Order of two Bloch levels at H in a body-centred cubic lattice with space group I432

A particle in the infinite continuum has H = −∇² + V, with

V = 0.2 C₁ − 0.2 C₂ − 0.2 C₃
C₁ = cos(x + y) + cos(x − y) + cyclic
C₂ = cos 2x + cos 2y + cos 2z
C₃ = sin 3x sin 2y sin z − sin 3x sin y sin 2z + cyclic

Lengths are in units of a/2π and energies of (2πħ/a)²/2m, for a cube of side a. Reciprocal vectors G = (h, j, l) have integer entries with h + j + l even, and |G|² = h² + j² + l².

At Bloch vector k = (1, 0, 0), sector A is even under (x, y, z) → (−x, z, y) and (−z, y, x). Sector B is even under (x, −y, −z), and odd under (−z, −y, −x). Bound their lowest levels, E_A and E_B, and Δ = E_B − E_A. “+ cyclic” adds the two images, under x → y → z → x, of all the terms before it in its sum.

Bounds are rounded outwards (lower ones down, upper ones up). Percentages, and bounds on Δ for this V, come from the printed numbers.

Term by term V ≥ −(0.2×6 + 0.2×3 + 0.2×6) = −3, and subdividing the cell proves V ≥ v = −1.01.

Sector A has symmetrized waves of kinetic energy 1, 3, 5, …, of which eight are needed.

function | kinetic energy t | mean square
f₁ = cos x + cos y + cos z | 1 | 3/2
f₂ = cos x cos y cos z | 3 | 1/8
f₃ = cos 2x cos y + cos 2x cos z + cyclic | 5 | 3/2
f₄ = cos 3x + cos 3y + cos 3z | 9 | 3/2
f₅ = cos 2x cos 2y cos z + cyclic | 9 | 3/8
f₆ = cos 3x cos y cos z + cyclic | 11 | 3/8
f₇ = sin 4x sin 2y sin z − sin 4x sin y sin 2z + cyclic | 21 | 3/4
f₈ = sin 4x sin 3y sin 2z − sin 4x sin 2y sin 3z + cyclic | 29 | 3/4

C₁f₁ = 2 f₁ + 6 f₂ + f₃
C₂f₁ = (1/2) f₁ + f₃ + (1/2) f₄
C₃f₁ = (1/2) f₇
Vf₁ = 0.3 f₁ + 1.2 f₂ − 0.1 f₄ − 0.1 f₇
C₁f₂ = (1/2) f₁ + (1/2) f₃ + (1/2) f₅
C₂f₂ = (3/2) f₂ + (1/2) f₆
C₃f₂ = −(1/8) f₇ + (1/8) f₈
Vf₂ = 0.1 f₁ − 0.3 f₂ + 0.1 f₃ + 0.1 f₅ − 0.1 f₆ + 0.025 f₇ − 0.025 f₈

So f₁ has energy θ = 1 + 0.3 = 1.3, and squared couplings (after normalization) w₂ = 1.2²/12 = 0.12, w₄ = 0.1² = 0.01 and w₇ = 0.1²/2 = 0.005. Orthogonal to f₁ and f₂, H ≥ t + v ≥ 5 − 1.01 = 3.99. So E = 1.214 is a lower bound if the Schur complement of H − E on f₁ and f₂ is nonnegative. Each other function lowers that by at most the product of its couplings over t + v − E, which leaves 3/2 × [[a, b], [b, c]], with
a = 0.086 − 0.01/6.776 − 0.005/18.776 ≥ 0.0842
c = 743/6000 − 0.01/2.776 − 0.0025/6.776 − 0.0025/8.776 − 0.0003125/18.776 − 0.0003125/26.776 ≥ 0.1195
|b| = |0.1 + 0.00125/18.776| ≤ 0.1001
As a > 0 and ac ≥ b², E_A ≥ 1.214. From above, f₁ + u f₂ has energy (1.3 + 0.2 u + 0.225 u²)/(1 + (1/12) u²), and u = −0.81 gives E_A ≤ 1.219.

Sector B starts at t = 1, 3, 5, …, of which 27 are needed.

function | t | mean square
g₁ = cos x − cos z | 1 | 1
g₂ = sin x sin y sin z | 3 | 1/8
g₃ = cos 2x cos y − cos y cos 2z | 5 | 1/2
g₄ = cos 2x cos z − cos x cos 2z | 5 | 1/2
g₅ = cos x cos 2y − cos 2y cos z | 5 | 1/2
g₆ = cos 3x − cos 3z | 9 | 1
g₇ = cos 2x cos 2y cos z − cos x cos 2y cos 2z | 9 | 1/4
g₈ = sin 2x sin 2y sin z + sin x sin 2y sin 2z | 9 | 1/4
g₉ = sin 2x sin y sin 2z | 9 | 1/8
g₁₀ = cos 3x cos y cos z − cos x cos y cos 3z | 11 | 1/4
g₁₁ = sin 3x sin y sin z + sin x sin y sin 3z | 11 | 1/4
g₁₂ = sin x sin 3y sin z | 11 | 1/8
g₁₃ = cos 3x cos 2z − cos 2x cos 3z | 13 | 1/2
g₁₄ = cos 4x cos z − cos x cos 4z | 17 | 1/2
g₁₅ = sin 3x sin 2y sin 2z + sin 2x sin 2y sin 3z | 17 | 1/4
g₁₆ = sin 2x sin 3y sin 2z | 17 | 1/8
g₁₇ = sin 3x sin 3y sin z + sin x sin 3y sin 3z | 19 | 1/4
g₁₈ = sin 3x sin y sin 3z | 19 | 1/8
g₁₉ = sin 4x sin 2y sin z + sin x sin 2y sin 4z | 21 | 1/4
g₂₀ = sin 4x sin y sin 2z + sin 2x sin y sin 4z | 21 | 1/4
g₂₁ = sin 5x sin y sin z + sin x sin y sin 5z | 27 | 1/4
g₂₂ = sin 3x sin 3y sin 3z | 27 | 1/8
g₂₃ = sin 4x sin 3y sin 2z + sin 2x sin 3y sin 4z | 29 | 1/4
g₂₄ = sin 4x sin 2y sin 3z + sin 3x sin 2y sin 4z | 29 | 1/4
g₂₅ = sin 5x sin 2y sin 2z + sin 2x sin 2y sin 5z | 33 | 1/4
g₂₆ = sin 4x sin y sin 4z | 33 | 1/8
g₂₇ = sin 5x sin y sin 3z + sin 3x sin y sin 5z | 35 | 1/4

C₁g₁ = −g₁ + g₃ + g₄
C₂g₁ = (1/2) g₁ − g₄ + g₅ + (1/2) g₆
C₃g₁ = (1/2) g₈ − g₉ + (1/2) g₁₁ − g₁₂ − (1/2) g₁₅ + g₁₆ − (1/2) g₁₇ + g₁₈ + (1/2) g₁₉ − (1/2) g₂₀
Vg₁ = −0.3 g₁ + 0.2 g₃ + 0.4 g₄ − 0.2 g₅ − 0.1 g₆ − 0.1 g₈ + 0.2 g₉ − 0.1 g₁₁ + 0.2 g₁₂ + 0.1 g₁₅ − 0.2 g₁₆ + 0.1 g₁₇ − 0.2 g₁₈ − 0.1 g₁₉ + 0.1 g₂₀
C₁g₄ = (1/2) g₁ + g₃ − (1/2) g₄ + (1/2) g₆ + g₁₀ + (1/2) g₁₃
C₂g₄ = −(1/2) g₁ + (1/2) g₄ + g₇ − (1/2) g₁₃ + (1/2) g₁₄
C₃g₄ = −(1/2) g₂ + (1/2) g₈ − (1/4) g₁₁ − (1/2) g₁₂ − (1/4) g₁₅ + (1/4) g₁₉ + (1/4) g₂₀ − (1/4) g₂₁ + (1/2) g₂₂ − (1/4) g₂₃ − (1/4) g₂₄ + (1/4) g₂₅ + (1/2) g₂₆ − (1/4) g₂₇
Vg₄ = 0.2 g₁ + 0.1 g₂ + 0.2 g₃ − 0.2 g₄ + 0.1 g₆ − 0.2 g₇ − 0.1 g₈ + 0.2 g₁₀ + 0.05 g₁₁ + 0.1 g₁₂ + 0.2 g₁₃ − 0.1 g₁₄ + 0.05 g₁₅ − 0.05 g₁₉ − 0.05 g₂₀ + 0.05 g₂₁ − 0.1 g₂₂ + 0.05 g₂₃ + 0.05 g₂₄ − 0.05 g₂₅ − 0.1 g₂₆ + 0.05 g₂₇

Here θ = 1 − 0.3 = 0.7, and w₃ = 0.2²/2 = 0.02, w₄ = 0.4²/2 = 0.08, w₅ = 0.2²/2 = 0.02, w₆ = 0.1² = 0.01, w₈ = 0.1²/4 = 0.0025, w₉ = 0.2²/8 = 0.005, w₁₁ = 0.1²/4 = 0.0025, w₁₂ = 0.2²/8 = 0.005, w₁₅ = 0.1²/4 = 0.0025, w₁₆ = 0.2²/8 = 0.005, w₁₇ = 0.1²/4 = 0.0025, w₁₈ = 0.2²/8 = 0.005, w₁₉ = 0.1²/4 = 0.0025 and w₂₀ = 0.1²/4 = 0.0025. Keeping g₁ and g₄, with E = 0.6651 below 3 − 1.01:
a = 0.0349 − 0.04/3.3249 − 0.0175/7.3249 − 0.0075/9.3249 − 0.0075/15.3249 − 0.0075/17.3249 − 0.005/19.3249 ≥ 0.01849
c = 2.06745 − 0.00125/1.3249 − 0.02/3.3249 − 0.0225/7.3249 − 0.011875/9.3249 − 0.02/11.3249 − 0.005625/15.3249 − 0.00125/19.3249 − 0.001875/25.3249 − 0.00125/27.3249 − 0.001875/31.3249 − 0.000625/33.3249 ≥ 2.05374
|b| = |0.2 − 0.02/3.3249 + 0.0075/7.3249 − 0.00125/9.3249 − 0.00125/15.3249| ≤ 0.1948
As a > 0 and ac ≥ b², E_B ≥ 0.6651. From above, g₁ + u g₄ has energy (0.7 + 0.4 u + 2.4 u²)/(1 + 0.5 u²), and u = −0.097 gives E_B ≤ 0.6806.

So far −0.5539 ≤ Δ ≤ −0.5334, which already puts B lower. Now let P project on a sector's n functions of least kinetic energy, listed above or not. Ritz's upper bound ignores the rest. Schur's lower bound keeps the couplings to them, but lowers V to −1.01 among them. Aronszajn's lowers W = V + 1.01 ≥ 0 to WP(PWP)⁻¹PW, and also bounds the second level, which Temple's inequality needs.

sector | n | Ritz (upper) | Schur | Aronszajn | Temple | (upper − best lower)/splitting | time
A | 1 | 1.30 | 1.15 | 1.16 | 1.15 | 26% | 4 ms
A | 3 | 1.2174 | 1.2152 | 1.2152 | 1.2046 | 0.40% | 4 ms
A | 7 | 1.21583 | 1.21546 | 1.21546 | 1.21128 | 0.068% | 4 ms
A | 16 | 1.2154875 | 1.2154788 | 1.2154788 | 1.2153341 | 0.0016% | 5 ms
B | 1 | 0.700 | 0.659 | 0.661 | 0.572 | 7.1% | 4 ms
B | 5 | 0.6716 | 0.6669 | 0.6669 | 0.6535 | 0.86% | 5 ms
B | 12 | 0.6686 | 0.6673 | 0.6673 | 0.6608 | 0.24% | 6 ms
B | 30 | 0.6673835 | 0.6673805 | 0.6673806 | 0.6673497 | 0.00053% | 10 ms

Hence −0.5481069 ≤ Δ ≤ −0.5480953, and B is lower. Among all the levels at this k (uncertified), E_A is band 6 and E_B is shared by bands 1 and 2.

First-order perturbation theory gives Δ = −0.6. Second order gives 1.3 − 0.12/2 − 0.01/8 − 0.005/20 ≈ 1.2385 for A, which is provably too high, by about 4.2% of |Δ|. For B it gives 0.7 − 0.12/4 − 0.0175/8 − 0.0075/10 − 0.0075/16 − 0.0075/18 − 0.005/20 ≈ 0.6659, which is provably too low, by about 0.27% of |Δ|.

By Hellmann–Feynman, ⟨C⟩ is a level's slope in that term's amplitude. The means in the converged states are uncertified, and the last column is proved.

term | mean in f₁ | in state A | in g₁ | in state B | Δ without the term
C₁ | 2 | 1.13 | −1 | −1.13 | [−0.00235, −0.00234]
C₂ | 1/2 | 0.61 | 1/2 | 0.66 | [−0.536, −0.535]
C₃ | 0 | 0.003 | 0 | 0.03 | [−0.546, −0.545]